Slowest relaxation of a stirred mixture of 3 species

N particles react by
2A ⇌ A + B, k = 9 forward, 3 back
2A ⇌ 2B, k = 9 forward, 1 back
2A ⇌ 2C, k = 1 forward, 1 back
A + C ⇌ 2B, k = 18 forward, 2 back
2B ⇌ 2C, k = 2 forward, 18 back
B + C ⇌ 2C, k = 3 forward, 9 back
at rates k·nn′/N, or k·n(n − 1)/N for like reactants. Bound the master equation's least nonzero decay rate Δ, over all compositions, as N → ∞.

All bounds are rounded outwards (lower ones down, upper ones up). The percentage width comes from the printed bounds.

Write dp/dt = −Hp/N. Detailed balance holds at A:B:C = 1:3:1, so H is similar to a sum of positive terms hᵢⱼ, one for each pair of particles. Two particles: H = [[38,−3,0,−2,0,−2], [−18,3,0,0,0,0], [0,0,18,−4,0,0], [−18,0,−18,10,0,−36], [0,0,0,0,3,−18], [−2,0,0,−4,−3,56]] on AA,AB,AC,BB,BC,CC. So a pair term has norm at most 59.947.

Upper bounds. The fractions obey a′ = −29a² + 3ab − 18ac + 4b² + 2c², b′ = 27a² − 3ab + 36ac − 10b² − 3bc + 45c², c′ = 2a² − 18ac + 6b² + 3bc − 47c². Near an equilibrium, linear observables are eigenfunctions up to an error of order 1/√N, so each nonzero eigenvalue x of the linearized dynamics is at least Δ. Its matrix is minus the Jacobian. For example, by composition A:B:C,
1:3:1 has [[67,−27,14], [−81,66,−117], [14,−39,103]]/5, x(5x² − 236x + 2235) = 0, so Δ ≤ (118 − √2749)/5 ≤ 13.114.

Lower bounds. H² sums products of pair terms that coincide (≥ 0), share one particle (T) or are disjoint (R ≥ 0). If T + tR ≥ κH for n particles and some fixed t, averaging over the n-subsets of N particles gives T + tR(n − 3)/(N − 3) ≥ κH(N − 2)/(n − 2). For large N the left side is at most H², so Δ ≥ κ/(n − 2). For n = 3, κ is the least generalized eigenvalue away from the zero mode. On the class of connected states on which H acts:
AAA,AAB,AAC,ABB,ABC,ACC,BBB,BBC,BCC,CCC: H = [[114,−6,0,−2,0,−2,0,0,0,0], [−54,44,0,−6,0,0,−6,0,−2,0], [0,0,74,−4,−3,0,0,−2,0,−6], [−54,−18,−36,16,0,−36,0,0,0,0], [0,0,−18,0,24,−18,−12,0,0,0], [−6,0,0,−4,−3,92,0,−4,0,0], [0,−18,0,0,−18,0,30,0,−36,0], [0,0,−18,0,0,−36,0,16,−18,−108], [0,−2,0,0,0,0,−12,−6,62,−54], [0,0,−2,0,0,0,0,−4,−6,168]], T = [[8826,−666,0,−128,0,−224,36,8,12,0], [−5994,816,216,−42,72,288,−156,0,120,108], [0,72,3392,−248,−171,54,36,−68,60,−888], [−3456,−126,−2232,282,108,−1440,0,216,0,216], [0,144,−1026,72,378,−1026,−312,72,288,0], [−672,96,54,−160,−171,4688,36,−320,72,0], [972,−468,324,0,−468,324,600,0,−936,1944], [216,0,−612,216,108,−2880,0,498,90,−11772], [108,120,180,0,144,216,−312,30,1248,−8586], [0,12,−296,8,0,0,72,−436,−954,18978]], κ = −14.98
That proves nothing.

Lower bounds on Δ as n grows. Knabe's version uses only the n-particle gap ε and the pair term's norm, and the other columns are κ/(n − 2):
n | largest matrix | gap ε of H ≥ | Knabe (ε − 59.947)/(n − 2) | t = 0 | t = 1 | t = 100 | seconds
3 | 10 | 9.788 | none | fails (≈ −15) | fails (≈ −15) | fails (≈ −15) | 0.02
4 | 15 | 22.18 | none | fails (≈ −5.4) | fails (≈ −4.5) | 10.7 | 0.02
5 | 21 | 36.31 | none | fails (≈ −1.5) | 0.433 | 12.50 | 0.02
7 | 36 | 64.13 | 0.8366 | 2.16 | 5.12 | 12.89 | 0.03
10 | 66 | 104.5 | 5.56 | 4.88 | 8.05 | 13.00 | 0.05
15 | 136 | 170.7 | 8.51 | 6.93 | 9.99 | 13.052 | 0.1
25 | 351 | 302.3 | 10.5 | 8.12 | 11.3 | 13.081 | 0.6

So 13.081 ≤ Δ ≤ 13.114, a width of 0.25% of the upper bound. A worst state (uncertified) at n = 25, t = 100 has mean composition 22:58:20%, against 20:60:20% for the best equilibrium above.